Ising model on the stuffed kagome lattice, with J₁, J₁′ and Y

The infinite stuffed kagome lattice consists of the integer points (x, y), of type A where x and y are both even and B elsewhere, with metric R² = x² + xy + y². Each site has a spin σ = ±1, and H = Σ J σᵢσⱼ + Σ Y σᵢσⱼσₖσₗ, counting each pair once, with couplings labelled by symmetry class. Y acts on every image of the rhombus (0,0), (1,0), (0,1), (1,1) (3/2 per site).

class | R² | example | pairs per site
1 | 1 | (0,0) to (1,0), A–B | 3/2
1′ | 1 | (1,0) to (0,1), B–B | 3/2

Bound the ground-state energy per site, E₀, for (J₁, J₁′, Y) = (3, 3, 1), (−3, 3, −1), (−3, 2, 1) and (−6, 1, 1).

With spatial averages C = ⟨σᵢσⱼ⟩ and U = ⟨σᵢσⱼσₖσₗ⟩, the energy per site is E = (3/2)J₁C₁ + (3/2)J₁′C₁′ + (3/2)YU. An inequality that holds in every state of a small cluster can be averaged over all the cluster's symmetry images. That makes it a linear constraint on these moments in any configuration, periodic or not. Below, a, b, c, … are the values on a cluster's sites, in order, and brackets give the classes of their pairs. Each step adds a constraint that the last optimum violates, and minimizes E again. The steps were picked from a wider search, with the final certificate known.

For (3, 3, 1), E = (9/2)C₁ + (9/2)C₁′ + (3/2)U. Term by term, E ≥ −21/2 at the moments (C₁, C₁′, U) = (−1, −1, −1).
On the equilateral triangle a (0,0), b (1,0), c (0,1) [ab, ac in class 1; bc in 1′], ⟨(a+b+c)²⟩ = 3 + 4C₁ + 2C₁′ ≥ 1, as the sum is odd, so L₁ = 1 + 2C₁ + C₁′ ≥ 0. It was −2 at the last optimum; now linear programming gives E ≥ −6 at (0, −1, −1).
On the equilateral triangle a (1,0), b (0,1), c (1,1) [all pairs in class 1′], (a+b+c)² ≥ 1 gives L₂ = 1 + 3C₁′ ≥ 0. It was −2; now E ≥ −9/2 at (−1/3, −1/3, −1).
On the rhombus a (0,0), b (1,0), c (0,1), d (1,1), add these lines, whose means follow the arrows:
  ab + ac → 2C₁
  bd + cd → 2C₁′
  2abcd → 2U
Over 2⁴ states the least sum is −2, so L₃ = 1 + C₁ + C₁′ + U ≥ 0. It was −2/3; now E ≥ −7/2 at (−1/3, −1/3, −1/3).
The certificate is E + 7/2 = (3/2)L₁ + (1/2)L₂ + (3/2)L₃, in which no term is negative. From above, a search of periodic cells suggests σ = −1 only where x − y ≡ 0 mod 3 (12-site √3×√3 cell). Per cell 12 of 18 and 12 of 18 pairs are antiparallel, which matches the optimum, so E₀ = −7/2.
Relative to the ordering energy (a uniformly random configuration’s energy minus this one’s), 7/2, the gap went 200%, 71%, 29%, 0, and dropping one constraint reopens it to 57% (L₁), 29% (L₂) or 29% (L₃). For general couplings the multipliers are (3J₁ − 3Y)/4 on L₁, (2J₁′ − J₁ − Y)/4 on L₂ and 3Y/2 on L₃. Varying J₁′ alone, the proof holds for J₁′ ≥ 2. Below 2 the structure is beaten by σ = −1 on type A and σ = +1 on type B, with moments (−1, 1, −1).

For (−3, 3, −1), E = −(9/2)C₁ + (9/2)C₁′ − (3/2)U. With L₁ to L₃, E ≥ −15/2 at (1, −1/3, 1).
On the sites of L₁, (b+c−a)² ≥ 1 gives L₄ = 1 − 2C₁ + C₁′ ≥ 0. It was −4/3; now E ≥ −9/2 at (1/3, −1/3, 1).
On the sites of L₃, add:
  −(ab + ac) → −2C₁
  bd + cd → 2C₁′
  −2abcd → −2U
Over 2⁴ states the least sum is −2, so L₅ = 1 − C₁ + C₁′ − U ≥ 0. It was −2/3; now E ≥ −7/2 at (1/3, −1/3, 1/3).
The certificate is E + 7/2 = (1/2)L₂ + (3/2)L₄ + (3/2)L₅. Take σ = +1 only at (0,0), (0,1), (3,1), (0,2), (1,2), with periods (2,2), (−2,4) (12-site √3×√3 cell). Per cell 6 of 18 and 12 of 18 pairs are antiparallel, which matches the optimum, so E₀ = −7/2.
Relative to the ordering energy, 7/2, the gap went 114%, 29%, 0, and dropping one constraint reopens it to 29% (L₂), 57% (L₄) or 29% (L₅). As U = 1/3 + (1/6)L₂ + (1/2)L₄ − L₅, any configuration within ε of E₀ has 1/3 − (2/3)ε ≤ U ≤ 1/3 + (1/3)ε.

For (−3, 2, 1), E = −(9/2)C₁ + 3C₁′ + (3/2)U. With L₁ to L₅, E ≥ −4 at (1/3, −1/3, −1).
The certificate is E + 4 = (1/4)L₂ + (9/4)L₄ + (3/2)(1 + U). Take σ = +1 only at (1,1), with periods (2,0), (0,2) (4-site cell). Per cell 2 of 6 and 4 of 6 pairs are antiparallel, which matches the optimum, so E₀ = −4.
Relative to the ordering energy, 4, dropping one constraint reopens the gap to 75% (L₄). Dropping just L₂ costs nothing. For general couplings the multipliers are (J₁ + 2J₁′)/4 on L₂, −3J₁/4 on L₄ and 3Y/2 on (1 + U). Varying J₁′ alone, the proof holds for J₁′ ≥ 3/2.

For (−6, 1, 1), E = −9C₁ + (3/2)C₁′ + (3/2)U. With L₁ to L₅, E ≥ −9 at (1, 1, −1).
On the sites of L₃, add:
  −(ab + ac) → −2C₁
  −(bd + cd) → −2C₁′
  2abcd → 2U
Over 2⁴ states the least sum is −2, so L₆ = 1 − C₁ − C₁′ + U ≥ 0. It was −2; now E ≥ −6 at (1, 1, 1).
The certificate is E + 6 = 3L₄ + (3/2)L₆ + (3/2)(1 − C₁). Take σ = +1 everywhere. Per cell 0 of 6 and 0 of 6 pairs are antiparallel, which matches the optimum, so E₀ = −6.
Relative to the ordering energy, 6, the gap went 50%, 0, and dropping one constraint reopens it to 67% (L₄) or 50% (L₆). For general couplings the multipliers are (3J₁′ + 3Y)/2 on L₄, 3Y/2 on L₆ and (−3J₁ − 6J₁′ − 9Y)/2 on (1 − C₁). Varying Y alone, the proof holds for 0 ≤ Y ≤ 4/3. Above 4/3 the structure is beaten by σ = +1 only at (1,1), with periods (2,0), (0,2) (4-site cell), with moments (1/3, −1/3, −1).

The searches whose results were kept took 0.5 s.